A spin-1 Coulomb problem with Rashba coupling, in a Zeeman field

In effective atomic units, H = ½p² + 0.4(S_xp_y − S_yp_x) − ½S_z − 1/r, with spin-1 matrices S. Enclose E, the lowest level with J_z = L_z + S_z = 1 and odd parity in z, in the 3D continuum.

Bounds, including intermediate ones, are rounded outwards (lower ones down, upper ones up), and each ε up to which W ≥ 0 is proved is rounded down. Gaps and percentages come from the printed numbers.

Without the attraction, H₀ has the lowest band ½p² − √((0.4p_y)² + (0.4p_x)² + 0.5²). At its minimum the spin lies along the field, and the energy is E₀ = −0.5.

Absorbing the coupling into a matrix gauge field costs at most (0.16 + 0.16)/2, so the diamagnetic inequality in z > 0 gives E ≥ −0.125 − 0.16 − 0.5 = −0.785. Giving 0.36p² to the attraction puts its lowest level in this sector, n = 2, at −0.125/0.72. Then the band of H₀ − 0.36p² starts at −0.4²/0.56 − 0.28·0.5²/0.32 = −113/224. Together, E ≥ −0.6781. From above, the trial function r e^(−λr) with nℓ, m, spin = 2p, 0, +1 has ⟨H⟩ = 0.5λ² − 0.5λ − 0.5, and λ = 0.5 gives E ≤ −0.625.

To prove E ≥ ε, show that H − ε has no negative eigenvalue. For a share t of the kinetic energy, write H − ε = [t(p² + λ²)/2 − 1/r] + W. The bracket is diagonal in the Sturmians, which are Coulomb functions with the common exponent λ and ⟨1/r⟩ = 1. Its entries are tλn − 1, with n = radial nodes + ℓ + 1, so only the first few are negative. If W ≥ 0, then W ≥ WP(PWP)⁻¹PW for any projector P (Aronszajn), and with P on a few Sturmians that leaves a finite matrix. For one function φ, with w = ⟨s, Wφ⟩ on each Sturmian s, the determinant changes sign, so that one negative eigenvalue is lifted, if ⟨φ, Wφ⟩ + Σw²/(tλn − 1) < 0. Sturmians left out of a table have w = 0.

Take t = 0.66, λ = 0.7 and ε = −0.662. Then the band of H₀ − 0.33p² starts at −0.5. That is at least ε + tλ²/2 = −0.5003, so W ≥ 0. For the single Sturmian φ with nℓ, m, spin = 2p, 0, +1,
  Wφ = [0.476/r + 0.417 + 0.4(S_xp_y − S_yp_x) − ½S_z]φ.
The table has each operator's element between s and φ at λ = 1. By scaling, w is their sum with the weights 0.417/0.7 ≈ 0.59571, 0.4 and −0.5/0.7 ≈ −0.71429, plus 0.476 for s = φ.
s (nℓ, m, spin) | overlap | S_xp_y − S_yp_x | S_z | w | tλn − 1 | w²/(tλn − 1)
2p, 0, +1 | 2 | 0 | 2 | 0.2388 | −0.076 | −0.7503
3p, 0, +1 | −1 | 0 | −1 | 0.1186 | 0.386 | 0.03644
3d, 1, 0 | 0 | −1 | 0 | −0.4000 | 0.386 | 0.4145
The last column and ⟨φ, Wφ⟩ = 0.2388 add up to −0.061 < 0. That lifts the bracket's only negative entry, so E ≥ −0.662.

A mixture φ = Σ c·s does better, at t = 0.73, λ = 0.6 and ε = −0.643. Then the band of H₀ − 0.365p² starts at −0.4²/0.54 − 0.27·0.5²/0.32 ≥ −0.50724. That covers ε + tλ²/2 = −0.5116. With ⟨X⟩ for ⟨s, Xφ⟩ at λ = 0.6,
  w = ⟨s, Wφ⟩ = 0.162·n·c + 0.463⟨1⟩ + 0.4⟨S_xp_y − S_yp_x⟩ − 0.5⟨S_z⟩.
s (nℓ, m, spin) | c | ⟨1⟩ | ⟨S_xp_y − S_yp_x⟩ | ⟨S_z⟩ | w | tλn − 1 | w²/(tλn − 1)
2p, 0, +1 | 8 | 28.33 | −1.000 | 28.33 | 1.144 | −0.124 | −10.55
3p, 0, +1 | −1 | −18.333 | 0 | −18.333 | 0.1923 | 0.314 | 0.1178
3d, 1, 0 | 1 | 5.000 | −8.000 | 0 | −0.3990 | 0.314 | 0.5070
4p, 0, +1 | 0 | 2.635 | 0.3162 | 2.635 | 0.02899 | 0.752 | 0.0011
4d, 1, 0 | 0 | −2.0412 | 1.2247 | 0 | −0.4552 | 0.752 | 0.2755
4f, 2, −1 | 0 | 0 | −1.732 | 0 | −0.6928 | 0.752 | 0.6383
4f, 0, +1 | 0 | 0 | −0.9487 | 0 | −0.3795 | 0.752 | 0.1915
Here Σ cw = 8.561 and the last column sums to −8.819. Their total is negative, so E ≥ −0.643.

Now P takes all Sturmians with n ≤ N. The upper bound is Rayleigh–Ritz's in the same shells, with its own λ, and both are checked in interval arithmetic.
N | functions | λ | t | lower | upper | gap/binding | seconds, given λ
2 | 1 | 0.65 | 0.72 | −0.658 | −0.625 | 0.24 | 0.009
3 | 3 | 0.65 | 0.67 | −0.6419 | −0.6382 | 0.027 | 0.009
4 | 7 | 0.65 | 0.66 | −0.63972 | −0.63931 | 0.0029 | 0.009
6 | 19 | 0.8 | 0.43 | −0.6394582 | −0.6394541 | 2.9e-5 | 0.01
8 | 37 | 0.8 | 0.43 | −0.639455821 | −0.639455800 | 1.5e-7 | 0.01
The binding energy obeys 0.139455800 ≤ E₀ − E ≤ 0.139455821, and relative gaps use its lower end. The earlier lower bounds fall short of the best upper one by 104% (diamagnetic inequality), 28% (shared kinetic energy), 16% (one-function projection) and 2.5% (mixture).

Perturbation theory from −1/8 adds −0.5 at first order, and −0.08 (ℓ = 2) at second order. Its total, −0.7050, is below the best lower bound by 47% of the binding energy.

Keeping only the lowest angular momenta, at N = 6 and the same λ, with t searched afresh:
max ℓ | its weight in ψ at N = 8 (uncertified) | lower | upper
1 | 0.9694 | −0.675 | −0.624
2 | 0.0253 | −0.6446 | −0.6383
3 | 0.0051 | −0.63975 | −0.639371
4 | 1.3e-4 | −0.639472 | −0.6394494

At N = 6 and λ = 0.8, a small t leaves more Sturmians with tλn < 1, and a large t makes W ≥ 0 fail sooner:
t | 1/(tλ) | W ≥ 0 is proved up to ε = | lower
0.04 | 31.3 | −0.5128 | none found
0.1 | 12.5 | −0.5320 | none found
0.2 | 6.25 | −0.5640 | −0.639535
0.43 | 2.91 | −0.6376 | −0.6394582
0.71 | 1.76 | −0.7297 | −0.7297

The best Ritz function's moments (uncertified), with the first trial's in brackets, are ⟨1/r⟩ ≈ 0.272 (0.250), ⟨r⟩ ≈ 4.56 (5.00), ⟨S_xp_y − S_yp_x⟩ ≈ −0.0824 (0) and ⟨S_z⟩ ≈ 0.974 (1.00).

Other levels, bounded the same way:
sector | level | lower | upper | level − E ≥ | ≤
J_z = 1, even in z | 1 | −1.04384 | −1.04383 | −0.40439 | −0.40437
J_z = 0, even in z | 1 | −0.74564 | −0.74563 | −0.10619 | −0.10617
J_z = 2, even in z | 1 | −0.65472 | −0.65471 | −0.01527 | −0.01525

Varying the Zeeman field:
Zeeman field | E₀ | binding at least | at most
0 | −0.08 | 0.13744 | 0.13745
0.25 | −0.25 | 0.15123 | 0.15124
0.5 | −0.5 | 0.13945 | 0.13946
1 | −1 | 0.13258 | 0.13259
2 | −2 | 0.12888 | 0.12889
So the binding energy isn't monotonic in it.